Closed walks for free fermions on a triangle with three tails

Each site has one fermion mode, and the number of particles is free. Enclose the lowest eigenvalue E₀ of
  (a) H = (−c₁†c₂ − c₁†c₃ + c₁†c₄ − c₂†c₃ + c₂†c₅ + c₃†c₆ + h.c.) + 2c₄†c₄ + 2c₅†c₅ + 2c₆†c₆
  (b) H = (c₁†c₂ + c₁†c₃ − c₁†c₄ + c₂†c₃ − c₂†c₅ − c₃†c₆ + h.c.) − c₁†c₁ − c₂†c₂ − c₃†c₃ + c₄†c₄ + c₅†c₅ + c₆†c₆

Bounds, including intermediate ones, are rounded outwards (lower ones down, upper ones up). Percentages come from the rounded numbers as printed.

(a) Let T be the one-particle matrix. Filling its negative levels gives E₀ = (tr T − S)/2, with S = tr |T|. S is bounded through the traces of powers of T, which are sums over closed walks. Here tr T = 6. Applied to each site's unit vector, T, T² and T³ give
  site 1 (and 2, 3, in another order): (0, −1, −1, 1, 0, 0), (3, 1, 1, 2, −1, −1), (0, −5, −5, 7, −1, −1)
  site 4 (and 5, 6): (1, 0, 0, 2, 0, 0), (2, −1, −1, 5, 0, 0), (7, −1, −1, 12, −1, −1)
Their squared norms add up to tr T² = 3·3 + 3·5 = 24, tr T⁴ = 3·17 + 3·31 = 144 and tr T⁶ = 3·101 + 3·197 = 894. By Hölder's inequality, √((tr T²)³/tr T⁴) ≤ S ≤ √(n tr T²) for n sites. That is √(24³/144) ≤ S ≤ √(6·24), or 9.7979 ≤ S ≤ 12.

By the rows' sums of absolute values, every level has a size x between 0 and 3. Sum over the levels a polynomial that is nonnegative there, and whose only odd power is x:
  (2x − 3)²(3 − x)(x + 6) = −4x⁴ + 99x² − 243x + 162, so S ≤ (−4·144 + 99·24 + 162·6)/243 = 308/27 ≤ 11.4075
  (2x² − 6x + 3)²(2x² + 12x + 21) = 8x⁶ − 108x⁴ + 594x² − 648x + 189, so S ≤ (8·894 − 108·144 + 594·24 + 189·6)/648 = 1165/108 ≤ 10.7871
  x(2x − 5)²(3 − x)(32x² + 256x + 605) = −128x⁶ + 3052x⁴ − 32225x² + 45375x, so S ≥ (128·894 − 3052·144 + 32225·24)/45375 ≥ 9.8808
Finally, E₀ = (6 − S)/2.

Hence −2.3936 ≤ E₀ ≤ −1.9404, a gap of 9.2% of the upper bound's depth below the spectrum's mean (at 3). Numerically (uncertified) E₀ ≈ −2.2361, so the upper bound has 65% of the slack.

(b) Here tr T = 0. Applied to each site's unit vector, T, T² and T³ give
  site 1 (and 2, 3): (−1, 1, 1, −1, 0, 0), (4, −1, −1, 0, −1, −1), (−6, 5, 5, −4, 0, 0)
  site 4 (and 5, 6): (−1, 0, 0, 1, 0, 0), (0, −1, −1, 2, 0, 0), (−4, 0, 0, 2, 1, 1)
So tr T² = 3·4 + 3·2 = 18, tr T⁴ = 3·20 + 3·6 = 78 and tr T⁶ = 3·102 + 3·22 = 372. By Hölder's inequality, √(18³/78) ≤ S ≤ √(6·18), or 8.6469 ≤ S ≤ 10.3924.

Now x ≤ 4:
  (2x − 3)²(4 − x)(x + 7) = −4x⁴ + 139x² − 363x + 252, so S ≤ (−4·78 + 139·18 + 252·6)/363 = 1234/121 ≤ 10.1984
  (x² − 3x + 2)²(x² + 6x + 11) = x⁶ − 12x⁴ + 75x² − 108x + 44, so S ≤ (372 − 12·78 + 75·18 + 44·6)/108 = 175/18 ≤ 9.7223
  x(x − 2)²(4 − x)(x² + 8x + 18) = −x⁶ + 26x⁴ − 232x² + 288x, so S ≥ (372 − 26·78 + 232·18)/288 = 35/4 = 8.75
Finally, E₀ = −S/2.

Hence −4.8612 ≤ E₀ ≤ −4.375, a gap of 11% of the upper bound's depth below the spectrum's mean (at 0). Numerically E₀ ≈ −4.6056, so the lower bound has 53% of the slack.